Delsarte–Yudin bounds for 16 pure states on ℂP⁵ with the frame potential (1 − r²)³

N = 16 pure states of a system with 6 levels act as classical particles. Unit vectors x and y have the distance r = √(1 − |⟨x,y⟩|²). The energy E sums (1 − r²)³ over all 120 pairs, and E₀ is its minimum.

Bounds are rounded outwards (lower ones down, upper ones up). Gaps come from the printed bounds.

With t = |⟨x,y⟩|², a pair has f(t) = t³. The zonal polynomials of ℂP⁵ are P₁ = (6t − 1)/5, P₂ = (28t² − 14t + 1)/15, P₃ = (120t³ − 108t² + 24t − 1)/35, P₄ = (495t⁴ − 660t³ + 270t² − 36t + 1)/70, … By the addition theorem, each structure factor S_k = 1 + (1/8) Σ_pairs P_k(t) is a sum of squares. For h = Σ c_k P_k,
E = 128 c₀ − 8 h(1) + Σ_pairs (f − h) + 8 Σ_(k≥1) c_k S_k,
so E₀ ≥ 128 c₀ − 8 h(1) if h ≤ f and c₁, c₂, … ≥ 0.

Where should h touch f? The uniform moments are ⟨t^j⟩ = 1/6, 1/21, … If S₁ to S_m vanished, a particle's 15 partners would have Σ t^j = 16⟨t^j⟩ − 1 = 5/3, −5/21, … up to j = m. Rule m, the Gauss or Radau quadrature for these sums, puts w partners at each root t of a polynomial. As f's derivatives are nonnegative, its Hermite interpolant there is an h ≤ f. Each has c_k ≥ 0, and proves E₀ ≥ 8 Σ w f. The last column is the rule's own 1 + Σ w P_(m+1)(t), which no real configuration can make negative. All entries are calculated from the unrounded t and w.
m | polynomial | t (w) | f(t) | lower bound | S_(m+1)
1 | 9t − 1 | 1/9 (15) | 0.001372 | 0.164609053 | 0.79
At m = 2, the rule has a root outside (0, 1). Rule 1 has S₃ = 1.2, S₄ = 0.89, S₅ = 1.0, S₆ = 1.0, S₇ = 0.99, and nothing negative up to k = 12, so by duality those degrees add nothing.

The best of 1000 numerical descents has, numerically, the same distances around every particle. Its pairs lie at t = 1/9 (×120), where f = 0.001372. Its verified energy gives 0.164609053 ≤ E₀ ≤ 0.164609054. Relative to the upper bound, the gap is under 10⁻⁵% at degree 1.

This configuration is thus optimal to the accuracy shown. Numerically it has S₁ = 0, S₂ = 0.790, S₃ = 1.21.